Contact forces on a line: energy bounds for AABBC with masses 4 : 1 : 4

Particles on a continuous line, at zero total momentum, have H = Σpᵢ²/2mᵢ − Σgᵢⱼ δ(xᵢ − xⱼ), with ħ = 1, masses m_A = 4, m_B = 1 and m_C = 4, and couplings g_AA = 0, g_AB = 3, g_AC = 2, g_BB = 0 and g_BC = 0. Like particles are bosons. Bound the bottom E of the spectrum of AABBC, and test its stability.

Bounds given as decimals are rounded outwards (lower ones down, upper ones up), and decimal values of ε down. Percentages come from the printed numbers.

Pairs. If the kinetic energy is shared out as Σaᵢⱼpᵢⱼ², with pᵢⱼ conjugate to xᵢ − xⱼ, each attractive pair contributes at least −g²/4a. With μ the reduced mass, the naive a = 1/(8μ) drops the pairs' overall motion, and Hall and Post's a = (mᵢ + mⱼ)/(2μΣm) does not. Their optimized version also mixes spectators' momenta into each pᵢⱼ (particles are numbered alphabetically). Percentages are gaps to the best upper bound, relative to its size.
The attractive pairs AB and AC get a = (5/32, 1/16) and E ≥ 4 × (−72/5) + 2 × (−16) = −448/5 (196%), or a = (25/112, 1/7) and E ≥ 4 × (−252/25) + 2 × (−7) = −1358/25 (80%). With p₁₃ = (p₁ − p₃)/2 + (17/81)p₂ + (25/81)p₄ + (49/162)p₅ and p₁₅ = (p₁ − p₅)/2 − (3/41)p₂ + (9/82)(p₃ + p₄), the shares can be a = (0.37989, 0.18004), rounded down, and E ≥ −34.80 (15%).

Orderings. Cut space into the orderings of the particles, and split each contact's g into shares y and y′ for the two orderings that meet there. In one ordering, give the particles numbers u that step up by y from left to right. Completing the squares |∂ᵢΨ + 2mᵢuᵢΨ|², with Σmu shifted to 0, absorbs those shares and leaves the energy ε = −2[Σmu² − (Σmu)²/Σm], so E ≥ min ε. One choice is y = g/2. Another is Barta's, 2mᵢuᵢ = −∂ᵢ ln ψ for ψ = exp(−Σκᵢⱼ|xᵢ − xⱼ|) with κ = μg, and then ε is ψ's local energy. Mirror images are counted together.
Here κ = 0 (AA), 12/5 (AB), 4 (AC), 0 (BB) and 0 (BC).
ordering | ε for y = g/2 | 2mu from ψ | its ε
AABBC | −108/7 | −44/5, −44/5, 24/5, 24/5, 8 | −252/5
AABCB | −108/7 | −44/5, −44/5, 24/5, 8, 24/5 | −252/5
AACBB | −48/7 | −44/5, −44/5, 8, 24/5, 24/5 | −252/5
ABABC | −657/7 | −44/5, 0, −4, 24/5, 8 | −156/5
ABACB | −2133/28 | −44/5, 0, −4, 8, 24/5 | −156/5
ABBAC | −502/7 | −44/5, 0, 0, 4/5, 8 | −444/25
ABBCA | −178/7 | −44/5, 0, 0, 0, 44/5 | −484/25
ABCAB | −1077/28 | −44/5, 0, 0, 4, 24/5 | −116/5
ABCBA | −36 | −44/5, 0, 0, 0, 44/5 | −484/25
ACABB | −262/7 | −44/5, 0, −4/5, 24/5, 24/5 | −164/5
ACBAB | −283/7 | −44/5, 0, 0, 4, 24/5 | −116/5
BAABC | −153/7 | −24/5, −4, −4, 24/5, 8 | −876/25
BAACB | −51/4 | −24/5, −4, −4, 8, 24/5 | −876/25
BABAC | −97 | −24/5, −4, 0, 4/5, 8 | −108/5
BACAB | −41 | −24/5, −4, 0, 4, 24/5 | −676/25
BBAAC | −118/7 | −24/5, −24/5, 4/5, 4/5, 8 | −156/5
Halving is limited by BABAC, where u = (0, 3/2, 3, 9/2, 11/2) and E ≥ −2[220 − 49²/14] = −97 (221%). Barta's choice is limited by AABBC, and gives E ≥ −252/5 (67%).

Best shares. Maximizing min ε, with y + y′ ≥ g at each contact, is a convex problem, whose solution is rounded here. The last column compares its multipliers with the orderings' probabilities in the best one-term trial state, each rounded so that they add up to 1.
ordering | y | ε | probability
AABBC | 0, 2.708, 0, −1.041 | −30.71 | 0.029 / 0.022
AABCB | 0, 2.781, −1.141, 1.041 | −30.72 | 0.052 / 0.039
AACBB | 0, 1.613, 1.141, 0 | −30.72 | 0.067 / 0.051
ABABC | 0.934, 0.292, 2.222, −1.169 | −30.73 | 0.036 / 0.035
ABACB | 0.929, 0.219, 1.125, 1.169 | −30.73 | 0.064 / 0.063
ABBAC | 1.163, 0, 0.778, 0.716 | −30.71 | 0.033 / 0.043
ABBCA | 1.415, 0, 0.069, 1.284 | −30.71 | 0.029 / 0.037
ABCAB | 1.235, 0.037, 0.875, 1.546 | −30.71 | 0.069 / 0.076
ABCBA | 1.454, −0.069, −0.069, 1.454 | −30.72 | 0.015 / 0.019
ACABB | 0.967, 0.387, 2.005, 0 | −30.70 | 0.087 / 0.081
ACBAB | 1.164, −0.037, 0.995, 1.585 | −30.72 | 0.067 / 0.075
BAABC | 2.066, 0, 2.517, −1.18 | −30.71 | 0.076 / 0.072
BAACB | 2.071, 0, 1.335, 1.18 | −30.71 | 0.133 / 0.128
BABAC | 1.837, 0.643, 0.483, 0.836 | −30.73 | 0.074 / 0.087
BACAB | 1.765, 0.665, 0.665, 1.765 | −30.70 | 0.076 / 0.078
BBAAC | 0, 2.357, 0, 1.033 | −30.72 | 0.093 / 0.094
So E ≥ −30.73, and with six decimals in y, E ≥ −30.71 (1.5%, 0.1 s).

Upper bounds. The state exp(−Σ c × gap between neighbours) is continuous if each rate c depends only on the two groups that the gap separates, and an ordering then has weight Π1/c, as does its mirror image.
Barta's ψ has c = 44/5 (A|ABBC), 24/5 (B|AABC), 8 (C|AABB), 88/5 (AA|BBC), 44/5 (AB|ABC), 44/5 (AC|ABB), 48/5 (BB|AAC) and 64/5 (BC|AAB), and the weighted mean of its ε gives E ≤ −29.49. Rates (9.6, 4.7, 8.3, 16, 9.9, 10, 9.2, 12) give −30.03, and a sum of six such terms gives −30.25 (8.4 s).

Result. The same method bounds the fragments, whose energies are the break-up thresholds. For the whole cluster, −30.71 ≤ E ≤ −30.25. The thresholds obey E(AABC) ≥ −19.37, E(AABB) ≥ −19.24, E(ABBC) ≥ −11.64 and E(ABC) + E(AB) ≥ −11.40, and the rest are no lower than the last, so AABBC is stable by at least 10.